A waveguide of width 4 with two bulges

x | 0 | 2 | 8 | 12 | 14 | 16 | 19 | 21 | 24 | 28
ceiling | 4 | 4 | 2 | 4 | 6 | 6 | 3 | 3 | −1 | 2
floor | 0 | 1 | 0 | 0 | 0 | 1 | −1 | −2 | −3 | −2

Two hard walls run straight between these heights, and level beyond them. Bound the eigenvalues λₙ of −∇² below the continuum.

Bounds are rounded outwards (lower ones down, upper ones up), and all levels with the potential V are rounded down. Gaps and percentages come from the printed numbers.

The continuum's edge is π²/16 = 0.6168503. A cross-section of width w costs at least V = π²/w², so the lowest level of −f″ + Vf is a lower bound. Trial states f(x) times the local transverse ground state instead see W = V + (π²(a² + ab + b²)/3 + (a − b)²/4)/w², where a and b are the floor's and ceiling's slopes. So every level of −f″ + Wf is an upper bound (Born–Huang).

x | w | a, b | Ww²
0 to 2 | 4 to 3 | 1/2, 0 | 13π²/12 + 1/16 = 10.75
2 to 8 | 3 to 2 | −1/6, −1/3 | 115π²/108 + 1/144 = 10.52
8 to 12 | 2 to 4 | 0, 1/2 | 13π²/12 + 1/16 = 10.75
12 to 14 | 4 to 6 | 0, 1 | 4π²/3 + 1/4 = 13.41
14 to 16 | 6 to 5 | 1/2, 0 | 13π²/12 + 1/16 = 10.75
16 to 19 | 5 to 4 | −2/3, −1 | 46π²/27 + 1/36 = 16.84
19 to 21 | 4 to 5 | −1/2, 0 | 13π²/12 + 1/16 = 10.75
21 to 24 | 5 to 2 | −1/3, −4/3 | 16π²/9 + 1/4 = 17.80
24 to 28 | 2 to 4 | 1/4, 3/4 | 61π²/48 + 1/16 = 12.61

At the energy edge − κ², the solution that decays on the left starts with f′/f = κ. By Sturm, a level lies lower exactly if f has a node or ends with f′/f < −κ. In unit steps, integrate with each step's least V at κ = 0.44, and with its largest W at κ = 0. The integration carries unrounded values.

to x | w there | least V | f′/f | largest W | f′/f
1 | 7/2 | 0.617 | 0.440 | 0.878 | 0.240
2 | 3 | 0.806 | 0.561 | 1.195 | 0.605
3 | 17/6 | 1.097 | 0.763 | 1.310 | 0.784
4 | 8/3 | 1.229 | 0.874 | 1.479 | 0.904
5 | 5/2 | 1.388 | 0.966 | 1.683 | 1.015
6 | 7/3 | 1.579 | 1.062 | 1.932 | 1.133
7 | 13/6 | 1.813 | 1.167 | 2.240 | 1.262
8 | 2 | 2.102 | 1.286 | 2.629 | 1.409
9 | 5/2 | 1.579 | 1.098 | 2.689 | 1.438
10 | 3 | 1.097 | 0.868 | 1.721 | 1.091
11 | 7/2 | 0.806 | 0.682 | 1.195 | 0.822
12 | 4 | 0.617 | 0.526 | 0.878 | 0.605
13 | 5 | 0.395 | 0.325 | 0.838 | 0.519
14 | 6 | 0.274 | 0.125 | 0.536 | 0.284
15 | 11/2 | 0.274 | −0.028 | 0.356 | −0.002
16 | 5 | 0.326 | −0.132 | 0.430 | −0.201
17 | 14/3 | 0.395 | −0.186 | 0.773 | −0.065
18 | 13/3 | 0.453 | −0.191 | 0.897 | 0.204
19 | 4 | 0.526 | −0.113 | 1.053 | 0.497
20 | 9/2 | 0.487 | −0.057 | 0.672 | 0.370
21 | 5 | 0.395 | −0.091 | 0.531 | 0.204
22 | 4 | 0.395 | −0.131 | 1.112 | 0.537
23 | 3 | 0.617 | 0.058 | 1.977 | 1.086
24 | 2 | 1.097 | 0.584 | 4.449 | 1.935
25 | 5/2 | 1.579 | 1.004 | 3.151 | 1.605
26 | 3 | 1.097 | 0.853 | 2.017 | 1.217
27 | 7/2 | 0.806 | 0.678 | 1.401 | 0.934
28 | 4 | 0.617 | 0.525 | 1.029 | 0.711

The first ends above −0.44 with no node, so no level is below 0.4232. The second fails to show binding. These and finer steps give these levels, where with V only the first is a bound:

step | levels with V | with W
1 | 0.4295, 0.60736 | unbound
1/4 | 0.4594 | 0.61154
1/32 | 0.4692 | 0.5976

Cutting off a lead 1.5 widths down with a Robin wall of coefficient κ leaves a tail that costs at least its threshold minus κ². So λₙ is at least the smaller of that and the cut region's n-th level, which finite elements bound by Lehmann–Goerisch. The same functions, with tails that decay at the rate κ, give upper bounds. Binding is the edge minus the upper bound.

n | κ | lower | upper | binding/edge | gap/binding
1 | 0.2278 | 0.564925 | 0.564929 | 8.42% | 0.0077%

Neumann cuts at x = 0 and 28 leave level 2 at or above 0.8285, so exactly one level lies below the edge. Of the binding energy of λ₁, in steps of 1/32, V gives 284%, and W gives 37%.